Ground state of 12 particles with the Riesz repulsion 1/r² on a cone

12 identical classical particles lie on the cone z = 4ρ, ρ ≤ 1 (ρ is the distance from the z axis). Each of the 66 pairs adds v = 1/r², with r the straight-line distance. Enclose the lowest energy E₀ over all configurations.

Bounds, including the cost of any other n, are rounded outwards (lower ones down, upper ones up) after allowing for numerical error, which can move even a round value. Gaps come from the printed bounds.

The tangent in r² at r = 3.14 gives v ≥ 0.20284 − 0.010287r² (rounded outwards). All points lie in a ball of squared radius 289/64, so Σ_pairs r² ≤ 650.25, and E₀ ≥ 6.6. A regular 12-gon at ρ = 1 has the distances 0.518, 1, 1.414, 1.732, 1.932, 2. Unrounded, they give v = 3.7321, 1.0000, 0.50000, 0.33333, 0.26795, 0.25000, so E₀ ≤ 71.6.

The best of 600 numerical descents (point group Cs), with its particles grouped by place on the meridian, and with distances and energies from the unrounded positions:
particles | ρ | z | azimuths φ (°) | nearest r | Σv within
1 | 0 | 0 | – | 0.906 | 0
1 | 0.22 | 0.879 | 210 | 0.906 | 0
1 | 0.403 | 1.614 | 30 | 0.963 | 0
1 | 0.567 | 2.267 | 210 | 1.158 | 0
2 | 0.69 | 2.759 | 97 323 | 1.158 | 0.617
6 | 1 | 4 | 0 60 121 181 239 299 | 0.98 to 1 | 8.754
Pairs between rows add 15.125. The total, verified and rounded up, gives E₀ ≤ 24.496.

Let K(x, x′) = Σ_m K_m(s, s′) cos m(φ − φ′), s being the place on the meridian. If each K_m is a positive semidefinite form in a few functions of s, then Σ_ij K, with i = j included, is a sum of squares. Subtracting it and sharing the one-body terms among the pairs gives E₀ ≥ 66 min [v − 2K(x, x′) + W(x) + W(x′)] with W = −K(x, x)/11. With functions adapted to the trial configuration above, a semidefinite program picks K at sampled positions, and the minimum is then bounded rigorously on small cells that cover all positions. Its dual, the relaxed optimum, is a pair distribution that no configuration need have. The table gives its (uncertified) particle count and mean z in zones cut midway between the rows above. Gaps are relative to 12a|v′(a)| = 24.4, with a = 0.992 the median nearest distance.
functions for m = 0, 1, … | relaxed optimum | lower bound | gap | seconds
5 2 | 1.41 at ≈0, 0.44 at 1.15, 1.22 at 1.35, 0.51 at 2.3, 1.06 at 2.56, 7.36 at 3.98 | 19.63 | 20% | 3.9
6 3 2 | 1.5 at ≈0, 1.09 at 1.15, 0.58 at 1.57, 1.17 at 2.22, 1.52 at 2.82, 6.14 at 4 | 22.19 | 9.5% | 4.5
9 5 3 2 1 | 1 at ≈0, 1.05 at 0.89, 1.3 at 1.71, 0.25 at 2.39, 2.57 at 2.72, 5.83 at 4 | 24.223 | 1.1% | 5.8
11 8 6 5 3 2 1 | 1 at ≈0, 1 at 0.86, 1.3 at 1.69, 0.73 at 2.31, 2.25 at 2.8, 5.72 at 4 | 24.407 | 0.36% | 6.3
13 12 10 9 7 5 4 2 1 1 | 1 at ≈0, 1 at 0.87, 1.16 at 1.66, 0.83 at 2.26, 2.24 at 2.79, 5.77 at 4 | 24.433 | 0.26% | 15

A harmonic costs nothing on a thin ring where its own sum vanishes. On the trial's largest row, the unrounded angles give Σ_ij cos m(φ − φ′) = 0.002, 0.002, 0.004, 0.01, 0.05, 35.81, 0.1, 0.03, 0.03 for m = 1 to 9. Of the best kernel's gap of 0.063 (with shares from unrounded values), 36% is the trial's Σ_ij K, led by m = 0 (27%) and m = 2 (4%). Passing from sampled positions to whole cells loses 49%, and the rest is pairs above the minimum.

The number n of particles with z < 3.375 is 6 in the trial and 6.23 in the best kernel's relaxed optimum. Once n is fixed, pairs with two, one or no particles there can have separate minima. For n = 6 a new kernel gives 15 × 0.294894 + 36 × 0.391003 + 15 × 0.398696 ≥ 24.479. One more kernel is made for n = 0 to 5 together and one for n = 7 to 12 together (29 s in all), and each n takes the best bound from any kernel, the earlier ones included:
n | E, at least
0 to 3 | 26.975
4 | 26.235
5 | 25.318
6 | 24.479
7 | 24.729
8 | 25.497
9 to 12 | 26.261
Every ground state thus has n = 6, and any other n costs at least 0.23 more. In all, 24.479 ≤ E₀ ≤ 24.496, a gap of 0.070% against the tangent's 73%.